The order of the low levels of Be₂Li⁹⁺ (isosceles triangle with apex angle 90°, R = 0.5 bohr)

Two electrons move in the continuum around fixed nuclei: Be(1) and Be(2) are each a distance R from Li, at an angle of 90°, where R = 0.5. In atomic units Ĥ = h₁ + h₂ + 1/r₁₂, with h = −∇²/2 − 4/r_Be(1) − 3/r_Li − 4/r_Be(2). Energies omit the nuclear repulsion, 2·12/0.5 + 16/0.707 ≈ 70.63. The point group is C2v, with Be(1) at (0, 0.35, −0.10), Li at (0, 0, 0.26) and Be(2) at (0, −0.35, −0.10). Levels are numbered 1¹A₁, 2¹A₁, … in each sector. How much of their order can be proved?

Bounds are rounded outwards (lower ones down, upper ones up). Gaps come from the printed numbers.

The states of h below −3.07 are counted by the eigenvalues above 1 of its Birman–Schwinger kernel. Expanding that in 1950 Sturmians, with a bound on the rest, shows that eigenvalue number 30 is at most 0.959, so there are only 29: 12×a₁ + 7×b₂ + 7×b₁ + 3×a₂. Gaussian orbitals |i⟩ approximate those, and 5×a₁ + 2×b₂ + a₂ + 2×b₁ more allow for correlation. Bounds on their residuals prove h ≥ Σ eᵢ|i⟩⟨i| − 3.07(1 − P), where P projects on all 39. These are the main ones used below, with their radius about the centre of charge, their mean inverse distance from each kind of centre (which shows where they sit) and their e:

orbital | √⟨r²⟩ | ⟨1/r_Be(1)⟩ | ⟨1/r_Li⟩ | e
1a₁ | 0.412 | 2.76 | 3.00 | −22.448
1b₂ | 0.531 | 3.06 | 1.90 | −16.649
2a₁ | 0.595 | 1.93 | 2.87 | −12.991
1b₁ | 0.708 | 1.57 | 1.68 | −10.779
3a₁ | 0.99 | 1.29 | 1.45 | −8.781
4a₁ | 0.91 | 1.56 | 1.28 | −7.735
2b₂ | 1.0 | 1.28 | 1.29 | −7.124
1a₂ | 1.0 | 1.20 | 1.11 | −6.652
3b₂ | 1.2 | 1.15 | 0.98 | −6.602

Without repulsion a configuration has its bare energy, the sum of its e. A state with an electron outside P is only known to lie above −22.448 − 3.07 = −25.518, a ceiling on every bound from these orbitals. Bazley's projection restores part of the repulsion: by Cauchy–Schwarz, 1/r₁₂ is at least the operator that is (Q r₁₂ Q)⁻¹ on a set Q of configurations and 0 elsewhere, so that replacement lowers every level. Here Q holds all 1521 products, and the true Ĥ in the same space gives upper bounds (31 s). Each gap is relative to the level's distance below the one-electron ion at −22.442.

level | leading configuration (uncertified) | its bare energy | lower | upper | gap
1¹A₁ | (1a₁)² 99% | −22.448 − 22.448 = −44.896 | −42.668 | −42.533 | 0.67%
1³B₂ | 1a₁ 1b₂ over 99% | −22.448 − 16.649 = −39.097 | −37.611 | −37.577 | 0.22%
1¹B₂ | 1a₁ 1b₂ 99% | −22.448 − 16.649 = −39.097 | −36.688 | −36.468 | 1.6%
1³A₁ | 1a₁ 2a₁ over 99% | −22.448 − 12.991 = −35.439 | −33.926 | −33.888 | 0.33%
2¹A₁ | 1a₁ 2a₁ 97% | −22.448 − 12.991 = −35.439 | −33.433 | −33.293 | 1.3%
1³B₁ | 1a₁ 1b₁ over 99% | −22.448 − 10.779 = −33.227 | −31.842 | −31.810 | 0.34%
1¹B₁ | 1a₁ 1b₁ 98% | −22.448 − 10.779 = −33.227 | −31.582 | −31.490 | 1.0%
3¹A₁ | (1b₂)² 94% | −16.649 − 16.649 = −33.298 | −31.375 | −31.201 | 2.0%
2³A₁ | 1a₁ 3a₁ 99% | −22.448 − 8.781 = −31.229 | −30.115 | −30.091 | 0.31%
4¹A₁ | 1a₁ 3a₁ 96% | −22.448 − 8.781 = −31.229 | −29.945 | −29.867 | 1.1%
3³A₁ | 1a₁ 4a₁ 98% | −22.448 − 7.735 = −30.183 | −28.992 | −28.935 | 0.88%
5¹A₁ | 1a₁ 4a₁ 94% | −22.448 − 7.735 = −30.183 | −28.875 | −28.739 | 2.2%
2¹B₂ | 1a₁ 2b₂ 81% | −22.448 − 7.124 = −29.572 | −28.535 | −28.500 | 0.58%
2³B₂ | 1a₁ 2b₂ 92% | −22.448 − 7.124 = −29.572 | −28.498 | −28.460 | 0.63%
3³B₂ | 1b₂ 2a₁ 85% | −16.649 − 12.991 = −29.640 | −28.201 | −28.162 | 0.68%
4³B₂ | 1a₁ 3b₂ 82% | −22.448 − 6.602 = −29.050 | −28.099 | −28.066 | 0.59%
3¹B₂ | 1a₁ 3b₂ 89% | −22.448 − 6.602 = −29.050 | −28.090 | −28.027 | 1.1%
1³A₂ | 1a₁ 1a₂ 98% | −22.448 − 6.652 = −29.100 | −28.058 | −28.010 | 0.86%
1¹A₂ | 1a₁ 1a₂ 97% | −22.448 − 6.652 = −29.100 | −28.044 | −27.986 | 1.0%
4¹B₂ | 1b₂ 2a₁ 72% | −16.649 − 12.991 = −29.640 | −27.823 | −27.669 | 2.9%

The same calculation puts every other level at −27.664 or above, so exactly 11·1 + 9·3 = 38 states lie lower, counting each level's spin and spatial degeneracy. The proved order is 1¹A₁ < 1³B₂ < 1¹B₂ < 1³A₁ < 2¹A₁ < 1³B₁ < 1¹B₁ < 3¹A₁ < 2³A₁ < 4¹A₁ < 3³A₁ < 5¹A₁ < 2¹B₂ < 2³B₂ < 3³B₂ < {4³B₂, 3¹B₂, 1³A₂, 1¹A₂} < 4¹B₂, with chains of overlapping enclosures in braces. Within braces, 4³B₂ lies below 1³A₂ and 1¹A₂. Repulsion puts 3¹B₂ below 4¹B₂, although 1a₁ 3b₂ starts 0.590 above 1b₂ 2a₁.

Separate Temple–Lehmann bounds with correlated Gaussians, listed only where they beat Bazley's and at least halve the gap, narrow 1¹A₁ to [−42.5391400, −42.5391042], 1³B₂ to [−37.5791067, −37.5790715], 1¹B₂ to [−36.4805286, −36.4804703] and 3³B₂ to [−28.181, −28.164].

Where one configuration makes up at least half of both a triplet and a singlet of the same symmetry, the best of these enclosures test Hund's rule. The means are those of the pure configuration in each spin:

configuration | levels | ⟨r₁₂⟩ | ⟨1/r₁₂⟩ | singlet − triplet | lower level
1a₁ 1b₂ | 1³B₂, 1¹B₂ | 0.743, 0.489 | 1.53, 2.73 | [1.0985429, 1.0986364] | triplet
1a₁ 2a₁ | 1³A₁, 2¹A₁ | 0.738, 0.591 | 1.56, 2.28 | [0.455, 0.633] | triplet
1a₁ 1b₁ | 1³B₁, 1¹B₁ | 0.808, 0.710 | 1.44, 1.81 | [0.228, 0.352] | triplet
1a₁ 3a₁ | 2³A₁, 4¹A₁ | 1.00, 0.976 | 1.17, 1.44 | [0.146, 0.248] | triplet
1a₁ 4a₁ | 3³A₁, 5¹A₁ | 0.937, 0.923 | 1.27, 1.43 | [0.060, 0.253] | triplet
1a₁ 2b₂ | 2³B₂, 2¹B₂ | 1.02, 1.01 | 1.16, 1.27 | [−0.075, −0.002] | singlet
1b₂ 2a₁ | 3³B₂, 4¹B₂ | 0.775, 0.712 | 1.49, 1.86 | [0.341, 0.512] | triplet
1a₁ 3b₂ | 4³B₂, 3¹B₂ | 1.22, 1.22 | 0.976, 1.09 | [−0.024, 0.072] | undecided
1a₁ 1a₂ | 1³A₂, 1¹A₂ | 1.05, 1.04 | 1.12, 1.19 | [−0.034, 0.072] | undecided